Weighted clusters for the spin-1/2 ring-exchange model on the bilayer martini lattice, J = (1, 0.2, 0.5, 0.8), K = 0.05

Spins 1/2 sit on the infinite bilayer martini lattice. Its 2D cell has eight sites (A1 to A6, B1, B2), and B1(0,−1) is B1 shifted by (0,−1) cells. Each cell's 16 bonds form four symmetry classes:
class 1, J₁ = 1: A1–A2, A1–A4, A2–A4, A3–A5, A3–A6, A5–A6 (in a layer, making triangles)
class 2, J₂ = 0.2: A1–B1(0,−1), A2–B1(−1,0), A3–B2(−1,0), A4–B1, A5–B2, A6–B2(0,−1) (in a layer, making three-arm stars)
class 3, J₃ = 0.5: A1–A6, A2–A3, A4–A5 (rungs, making dimers)
class 4, J₄ = 0.8: B1–B2 (rungs, making dimers)
H = Σ J Sᵢ·Sⱼ + K Σ R counts each bond once, with K = 0.05 and ħ = 1. Each cell has a term R on the rings A1–A2–A3–A6, A1–A4–A5–A6 and A2–A3–A5–A4. It is the cyclic permutation of the four spins plus its inverse. Bound the ground-state energy per site, e.

Bounds are rounded outwards (lower ones down, upper ones up). Unless stated otherwise, gaps and percentages come from the printed numbers.

Let c₁, c₂, c₃, c₄ be the means of ⟨S·S⟩ over each class and r that of ⟨R⟩ over the rings. Then e = 0.75 c₁ + 0.15 c₂ + 0.1875 c₃ + 0.1 c₄ + 0.01875 r. One bond has S·S = −3/4, 1/4 at total spin 0, 1, with levels −0.75, 0.25 in class 1; −0.15, 0.05 in class 2; −0.375, 0.125 in class 3; −0.6, 0.2 in class 4. R lies between −2 and 2. Term by term, e ≥ −(3/4) × 0.75 − (3/4) × 0.15 − (3/8) × 0.375 − (1/8) × 0.6 − (3/8) × 0.1 > −0.9282.

Any state bounds e from above. These repeat a unit along the given cell vectors, perhaps with commuting or disjoint gates on top, so that interval arithmetic can evaluate them on the infinite lattice.
optimized unit | repeated by | e ≤
24 unentangled spins | (1,1) (1,−2) | −0.2031
one 16-site cluster | (1,0) (1,−2) | −0.3271
one 16-site cluster joined by three 4-site gates | (1,0) (1,−2) | −0.3283

For Anderson's cluster bound, spread one cell's total couplings, 6 for c₁, 1.2 for c₂, 1.5 for c₃, 0.8 for c₄ and 0.15 for r, over the matching terms in a cluster, to make an operator W. Averaged over its symmetry copies, ⟨W⟩ = 8e in the ground state, so e ≥ λ/8 for its lowest eigenvalue λ. The weights can be tuned, and other terms added with weights that cancel over equivalent places, since neither changes that average. These are five of 31 clusters tried with tuned weights, each the best trade-off of bound and simplicity in its size range, except IV, picked as a weaker contrast:
I, a square with two of its six neighbours and two further sites: A1, A2, A3, A6, A4, A5, B1, B2
II, A1 with its four neighbours and five further sites: A1, B1(0,−1), A6, B2(0,−1), A2, A4, A3, A5, A4(0,−1), A2(1,−1)
III, A1 with its four neighbours and seven further sites: A1, B1(0,−1), A6, B2(0,−1), A2, A4, A3, A5, A4(0,−1), A2(1,−1), B1, B1(−1,0)
IV, a class-1 triangle with its six neighbours and three further sites: A1, A2, A4, A3, A5, A6, B1, B1(−1,0), B1(0,−1), B2, B2(−1,0), B2(0,−1)
V, a square with four of its eight neighbours and eight further sites: A1, A6, B2(0,−1), B1(0,−1), A4(0,−1), A5(0,−1), A2(1,−1), A3(1,−1), A2(0,−1), A3(0,−1), A4(1,−1), A5(1,−1), A1(0,−1), A6(0,−1), A1(1,−1), A6(1,−1)

The table has certified lower bounds on e, with the number of free weights in brackets. The gap is from a row's best bound to the best trial state's energy, relative to 0.3330, that state's depth below the infinite-temperature energy 3/640.
cluster | sites | bonds by class | equal weights | tuned weights | added pair terms | added four-site terms | gap | seconds
I | 8 | 6+2+3+1 | −0.3545 | −0.3430 (3) | −0.3411 (4) | −0.3408 (13) | 3.8% | 0.3
II | 10 | 6+4+3+1 | −0.3382 | −0.3347 (7) | −0.3334 (14) | −0.3333 (76) | 1.5% | 0.7
III | 12 | 6+6+3+1 | −0.3377 | −0.3341 (8) | −0.3328 (21) | not run | 1.4% | 1
IV | 12 | 6+6+3+3 | −0.3395 | none free | none free | none free | 3.4% | 0.1
V | 16 | 12+6+7+1 | −0.3419 | −0.3327 (8) | −0.3323 (19) | not run | 1.2% | 27
On V, tuned weights close 68% of the gap from −0.3419 and added pair terms 2.9%. The 10 sites of II beat the 12 of IV by 0.0062.

Number the sites of II from 1 to 10. Each row's terms share its weight evenly.
for | terms | equal weight | mean in a ground state of that W | tuned weight
c₁ | 1–5, 1–6 | 2 | −0.189 | 2.184
c₁ | 3–7, 3–8 | 2 | −0.189 | 1.913
c₁ | 5–6 | 1 | −0.332 | 1.029
c₁ | 7–8 | 1 | −0.332 | 0.874
c₂ | 1–2 | 0.3 | −0.197 | 0.442
c₂ | 2–9, 2–10 | 0.6 | −0.223 | 0.464
c₂ | 3–4 | 0.3 | −0.222 | 0.294
c₃ | 1–3 | 0.5 | −0.510 | 0.895
c₃ | 5–7, 6–8 | 1 | −0.481 | 0.605
c₄ | 2–4 | 0.8 | −0.619 | 0.8
r | 1–5–7–3, 1–6–8–3 | 0.1 | 1.223 | 0.014
r | 5–7–8–6 | 0.05 | 1.627 | 0.136
Equal weights let c₁ be −0.332 on 7–8 but −0.189 on the equivalent 3–7. Tuning gives these two terms the weights 0.87 and 0.96, and both means become −0.236 in a mixture of the tuned W's lowest states. For total Sᶻ = 0, 1, 2, 3, 4, W's lowest levels are −2.6778, −2.6778, −2.6778, −1.6545, 0.1089, and no other sector goes below the least of them. With these rounded weights, interval Cholesky factorization proves W ≥ −2.6778, so e ≥ −0.3348. The table's −0.3347 comes from a separate certificate, with the weights tuned to seven decimals.

That optimum still tells apart operators that the lattice makes equivalent. Added terms equalize the sets (a) and (b) in turn, each the best of up to four tried, using three of the seven further free weights.
set | added terms | mean just before its turn | weight
(a) | S·S on 1–9, 1–10 | 0.057 | −0.048
(a) | S·S on 9–10 | 0.250 | 0.048
(b) | S·S on 1–7, 1–8 | 0.121 | −0.168
(b) | S·S on 3–5, 3–6 | 0.121 | 0.548
(b) | S·S on 5–8, 6–7 | 0.110 | −0.38
The twelve earlier weights are now 2.481, 1.932, 0.833, 0.754, 0.442, 0.506, 0.252, 1.083, 0.417, 0.8, 0.045, 0.105. With this rounding, W ≥ −2.6677, so e ≥ −0.3335, a gain of 0.0013. With unrounded weights, the two steps bring 83% and 17% of the gain. The table's −0.3334 comes from a separate certificate, with all 14 free weights tuned to seven decimals.

The best lower bound is the table's entry for V with added pair terms, whose certificate isn't printed. So −0.3323 ≤ e ≤ −0.3283, which is 0.1252 to 0.1292 below the unentangled state's −0.2031. Diagonalizing 16 sites with periods (1,0) (1,−2) gives an uncertified −0.3299.
uncertified mean | optimum of cluster V | best trial state | difference × coefficient in e
c₁ | −0.2359 | −0.2374 | −0.0011
c₂ | −0.1351 | −0.0752 | 0.0090
c₃ | −0.4945 | −0.5038 | −0.0017
c₄ | −0.6777 | −0.7137 | −0.0036
r | 1.3566 | 1.4257 | 0.0013
The last column adds up to 0.0039, which differs from cluster V's gap of 0.0040 owing to rounding.

Retuning cluster III, without added terms, at other values of K gives these bounds, beside some of its uncertified means:
K | e ≥ | r
−0.55 | −0.6665 | 1.52
−0.35 | −0.5531 | 1.51
−0.15 | −0.4410 | 1.48
0.25 | −0.4098 | −1.31
0.45 | −0.5083 | −1.32
0.85 | −0.7070 | −1.33
Used as a trial state at another K, the original ground state has energy e + (0.375 r)(K − 0.05), which can't be below that row's bound. Since e ≤ −0.3283, K = 0.25 gives r ≥ (−0.4098 + 0.3283)/0.075 ≥ −1.087 and K = −0.35 gives r ≤ (−0.5531 + 0.3283)/(−0.15) ≤ 1.499.